Weighted Anderson clusters for a spin-½ Heisenberg strip with two sites, two triangles and four squares per cell

Each cell n ∈ ℤ has spins aₙ and bₙ of length ½ (ħ = 1), and

H = Σₙ [aₙ·bₙ + bₙ·aₙ₊₂ + aₙ·aₙ₊₁ + aₙ·aₙ₊₂ + bₙ·bₙ₊₁].

Bound the ground-state energy per cell, e, by sharing each coupling among its copies in a finite cluster, equally and then optimally.

Gaps come from the printed, rounded bounds.

If the translates of K add up to H, then e is at least K's lowest level. All bounds are verified and rounded outwards. On the consecutive sites a₁, b₁, a₂, b₂, a₃ (written a₁…a₃), equal shares give

K = (1/2) (a₁·b₁ + a₂·b₂ + a₁·a₂ + a₂·a₃) + b₁·a₃ + a₁·a₃ + b₁·b₂.

The sectors of K begin at −1.6091 for total spin ½ (5 multiplets), −0.679 for 3/2 (4) and 1.25 for 5/2 (1). So e ≥ −1.610.

The lowest multiplet has ⟨a₁·b₁⟩ = 0.14 and ⟨a₂·b₂⟩ = −0.35; ⟨a₁·a₂⟩ = 0.17 and ⟨a₂·a₃⟩ = −0.24. To first order, moving part of a positive coupling to a copy with a higher mean raises the level. Optimizing and rounding gives

K = a₁·b₁ + b₁·a₃ + 0.5 a₁·a₂ + 0.5 a₂·a₃ + a₁·a₃ + b₁·b₂.

The sectors of K begin at −1.5 for total spin ½, −0.815 for 3/2 and 1.25 for 5/2. So e ≥ −1.5.

Matrix-product states of bond dimension χ give e ≤ −1.021 (χ = 2), −1.226 (χ = 4), −1.236 (χ = 8), −1.2430 (χ = 16) and −1.2433 (χ = 32 to 48). For 11 of the 19 clusters tried, picked by their results, the table has the lower bound with equal shares, that level's total spin, and the bound with optimized shares. A gap is the distance to −1.2433 as a fraction of |e| ≈ 1.2433.

cluster | spins | states | equal shares | total spin | gap | optimized | gap | time
a₁…a₃ | 5 | 32 | −1.610 | ½ | 29% | −1.5 | 21% | 0.02 s
b₁…a₄ | 6 | 64 | −1.75 | 0 | 41% | −1.333 | 7.2% | 0.02 s
a₁…a₄ | 7 | 128 | −1.463 | ½ | 18% | −1.301 | 4.6% | 0.02 s
b₁…a₅ | 8 | 256 | −1.442 | 0 | 16% | −1.279 | 2.9% | 0.08 s
a₁…a₅ | 9 | 512 | −1.353 | ½ | 8.8% | −1.273 | 2.4% | 0.1 s
b₁…a₆ | 10 | 1024 | −1.315 | 0 | 5.8% | −1.257 | 1.1% | 0.3 s
a₁…a₆ | 11 | 2048 | −1.335 | ½ | 7.4% | −1.256 | 1.0% | 0.7 s
a₁…b₆ | 12 | 4096 | −1.395 | 0 | 12% | −1.256 | 1.0% | 3 s
b₁…a₇ | 12 | 4096 | −1.320 | 0 | 6.2% | −1.255 | 0.94% | 4 s
a₁…a₇ | 13 | 8192 | −1.312 | ½ | 5.5% | −1.2529 | 0.77% | 6 s
b₁…a₈ | 14 | 16384 | −1.276 | 1 | 2.6% | −1.2489 (unconverged) | 0.45% | 11 s

So −1.2489 ≤ e ≤ −1.2433. The lower bound comes from the row b₁…a₈, by a separate certificate that is not printed. Optimized, a₁…a₅ already beats the −1.276 of 14 spins with equal shares.

On a₁…a₇, the rounded shares below, listed from left to right, prove e ≥ −1.2533. This cluster's −1.2529 in the table above uses the shares before rounding. At the optimum, some state of the lowest level gives all copies of a term one mean. The means are uncertified.

term | copies' means at equal shares | new shares | common mean at the optimum | trial state
aₙ·bₙ | −0.29, −0.19, −0.28, −0.24, −0.27, −0.41 | 0.02, 0.13, 0.29, 0.31, 0.21, 0.04 | −0.333 | −0.335
bₙ·aₙ₊₂ | −0.46, −0.36, −0.41, −0.33, −0.35 | 0.09, 0.22, 0.3, 0.25, 0.14 | −0.337 | −0.335
aₙ·aₙ₊₁ | −0.64, −0.17, −0.35, −0.35, −0.24, −0.38 | 0.01, 0.13, 0.27, 0.31, 0.21, 0.07 | −0.346 | −0.343
aₙ·aₙ₊₂ | 0.10, −0.01, 0.12, 0.04, 0.09 | 0.04, 0.19, 0.31, 0.29, 0.17 | 0.112 | 0.110
bₙ·bₙ₊₁ | −0.39, −0.33, −0.32, −0.35, −0.42 | 0.1, 0.24, 0.31, 0.25, 0.1 | −0.348 | −0.342

Periodic rings have the uncertified energies per cell −1.2519 for 6 cells (below [−1.2489, −1.2433]), −1.2404 for 7 (above) and −1.2452 for 8 (inside).

With coupling J on bₙ·bₙ₊₁, the cluster a₁…a₃ has these rounded best shares. The upper bounds use χ ≤ 16.

J | equal-share bound | shares of aₙ·bₙ | aₙ·aₙ₊₁ | e ≥ | e ≤
0.25 | −1.323 | 0.75, 0.25 | 0.5, 0.5 | −1.208 | −1.002
0.5 | −1.375 | 0.75, 0.25 | 0.5, 0.5 | −1.261 | −1.078
1.5 | −1.943 | 1, 0 | 0.5, 0.5 | −1.875 | −1.418
2 | −2.300 | 1, 0 | 0.5, 0.5 | −2.25 | −1.602